Free energy of the spin-1 Ising antiferromagnet in a field on the square–octagon lattice

The infinite square–octagon lattice has sites A, B, C and D in each cell (x,y). The bonds are A–B, A–C, A–D(0,−1), B–C(−1,0), B–D, C–D and their translates, where a bare letter means cell 0. Each site has a spin σ = +1, 0 or −1. The Boltzmann weight has a factor (1/2)^(σᵢσⱼ) for each bond and 3^σᵢ for each site. Z sums these weights on a box of N sites with free boundaries. Bound p = lim (ln Z)/N, which is −βf per site.

Bounds are rounded outwards (lower ones down, upper ones up). Gaps and percentages come from the printed numbers.

Label sublattices by x + y mod 2, and give the states +, 0, − independent probabilities (3/20, 3/10, 11/20) on A₀, B₁, C₁ and D₀; (40/47, 6/47, 1/47) on A₁, B₀, C₀ and D₁. By Gibbs–Bogoliubov, p is at least any state's entropy plus its mean log weight, here 0.72826 − 0.49787 ln(1/2) + 0.21489 ln 3, so p ≥ 1.3094.

Order the sites by y, then x, then letter, and write the weight as a product of one factor W per site, which depends on that site and on a few earlier ones, its shield. Summing over the last site turns its W into a number R(shield), and so on backwards, so each site multiplies Z by between min R and max R. Moving a positive factor from some sites in one W to their translates in another leaves p unchanged, and can make R more even. Each site is numbered 0, and its shield 1, 2, … is the first k of its list, but always includes those before the semicolon, with which it interacts.
A: D(0,−1); C(−1,0), D(1,−1), D(−1,0), D(2,−1), D(3,−1)
B: A, C(−1,0); D(1,−1), D(−1,0), D(2,−1), D(−2,0)
C: A; B, D(1,−1), D(2,−1), D(−1,0), D(3,−1)
D: C, B; D(−1,0), D(−2,0), D(1,−1), D(2,−1)

With nothing moved, only the sites that interact with site 0 matter.
A: W = (1/2)^(σ₀σ₁) · 3^σ₀, so R(+) = 3/2 + 1 + 2/3 = 19/6, R(0) = 3 + 1 + 1/3 = 13/3, R(−) = 6 + 1 + 1/6 = 43/6.
B: W = (1/2)^(σ₀σ₁ + σ₀σ₂) · 3^σ₀, so R(++) = 3/4 + 1 + 4/3 = 37/12, R(+0) = R(0+) = 3/2 + 1 + 2/3 = 19/6, R(+−) = R(00) = R(−+) = 3 + 1 + 1/3 = 13/3, R(0−) = R(−0) = 6 + 1 + 1/6 = 43/6, R(−−) = 12 + 1 + 1/12 = 157/12.
C: W = (1/2)^(σ₀σ₁) · 3^σ₀, so R(+) = 3/2 + 1 + 2/3 = 19/6, R(0) = 3 + 1 + 1/3 = 13/3, R(−) = 6 + 1 + 1/6 = 43/6.
D: W = (1/2)^(σ₀σ₁ + σ₀σ₂) · 3^σ₀, so R(++) = 3/4 + 1 + 4/3 = 37/12, R(+0) = R(0+) = 3/2 + 1 + 2/3 = 19/6, R(+−) = R(00) = R(−+) = 3 + 1 + 1/3 = 13/3, R(0−) = R(−0) = 6 + 1 + 1/6 = 43/6, R(−−) = 12 + 1 + 1/12 = 157/12.
Hence 19/6 × 37/12 × 19/6 × 37/12 ≤ e^(4p) ≤ 43/6 × 157/12 × 43/6 × 157/12, and 1.139 ≤ p ≤ 2.271.

At k = 1, move factors from 1 of C to 0 of A; 1 of A to 0 of D; 1 of B to 0 of A; 2 of B to 0 of C; 2 of D to 0 of B and 1 of D to 0 of C.
A: W = (1/2)^(σ₀σ₁) · 3^σ₀ · (8/7)^(σ₀²) · (9/7)^σ₁ · (3/4)^σ₀ · (4/5)^σ₀, so R(+) = 324/245 + 9/7 + 80/49 = 1039/245, R(0) = 72/35 + 1 + 40/63 = 1163/315, R(−) = 16/5 + 7/9 + 20/81 = 1711/405.
B: W = (1/2)^(σ₀σ₁ + σ₀σ₂) · 3^σ₀ · (4/3)^(−σ₀ + σ₁ + σ₂), so R(++) = 1 + 16/9 + 256/81 = 481/81, R(+0) = R(0+) = 3/2 + 4/3 + 32/27 = 217/54, R(+−) = R(00) = R(−+) = 9/4 + 1 + 4/9 = 133/36, R(0−) = R(−0) = 27/8 + 3/4 + 1/6 = 103/24, R(−−) = 81/16 + 9/16 + 1/16 = 91/16.
C: W = (1/2)^(σ₀σ₁) · 3^σ₀ · (7/8)^(σ₁²) · (3/4)^(2σ₀) · (5/4)^σ₁, so R(+) = 0.923 + 1.094 + 1.296 = 3.313, R(0) = 1.6875 + 1 + 0.5926 ≈ 3.280, R(−) = 2.363 + 0.700 + 0.207 = 3.270.
D: W = (1/2)^(σ₀σ₁ + σ₀σ₂) · 3^σ₀ · (7/9)^σ₀ · (4/3)^(σ₁ + σ₂), so R(++) = 28/27 + 16/9 + 64/21 = 1108/189, R(+0) = R(0+) = 14/9 + 4/3 + 8/7 = 254/63, R(+−) = R(00) = R(−+) = 7/3 + 1 + 3/7 = 79/21, R(0−) = R(−0) = 7/2 + 3/4 + 9/56 = 247/56, R(−−) = 21/4 + 9/16 + 27/448 = 2631/448.
Hence, rounding outwards, 1163/315 × 133/36 × 3.269 × 79/21 ≤ e^(4p) ≤ 1039/245 × 481/81 × 3.313 × 2631/448, and 1.280 ≤ p ≤ 1.549.

Next, arbitrary moved factors are optimized for each side separately, the lower one by a local search. The upper bound is then the Markov entropy decomposition, which replaces the entropy per site by that of a site given its shield. Gaps are relative to Δ = p − 1.0986, the gain over uniformly random states, which is 0.312 at the midpoint of the best bounds.
k | shield states | p ≥ | p ≤ | gap/Δ | time
1 | 24 | 1.334 | 1.481 | 47% | 0.1 s
2 | 36 | 1.390 | 1.427 | 12% | 0.1 s
3 | 108 | 1.4067 | 1.4137 | 2.2% | 0.1 s
4 | 324 | 1.4081 | 1.4125 | 1.4% | 0.2 s
5 | 972 | 1.4096 | 1.4107 | 0.35% | 1 s
6 | 2,916 | 1.40991 | 1.41046 | 0.18% | 8 s

The Bethe approximation, 1.4031, lies 2.2% of Δ below the best lower bound. At k = 4, the upper bound is 2.271 with nothing moved, 1.4801 with one-site factors, 1.4130 with pairs and 1.4125 with triples, as with all factors.

The local distribution that attains the k = 6 upper bound has, uncertified, ⟨σᵢσⱼ⟩ = −0.261 and ⟨σᵢ⟩ = 0.234, against −0.332 and 0.215 in the product state. With the weight 3^(σᵢ) changed to w^(σᵢ), w = 20/7 gives p ≤ 1.39935 and w = 63/20 gives p ≤ 1.42214. As p is convex in ln w, with slope ⟨σᵢ⟩, chords to p ≥ 1.40991 prove 0.216 ≤ ⟨σᵢ⟩ ≤ 0.251, averaged over sites.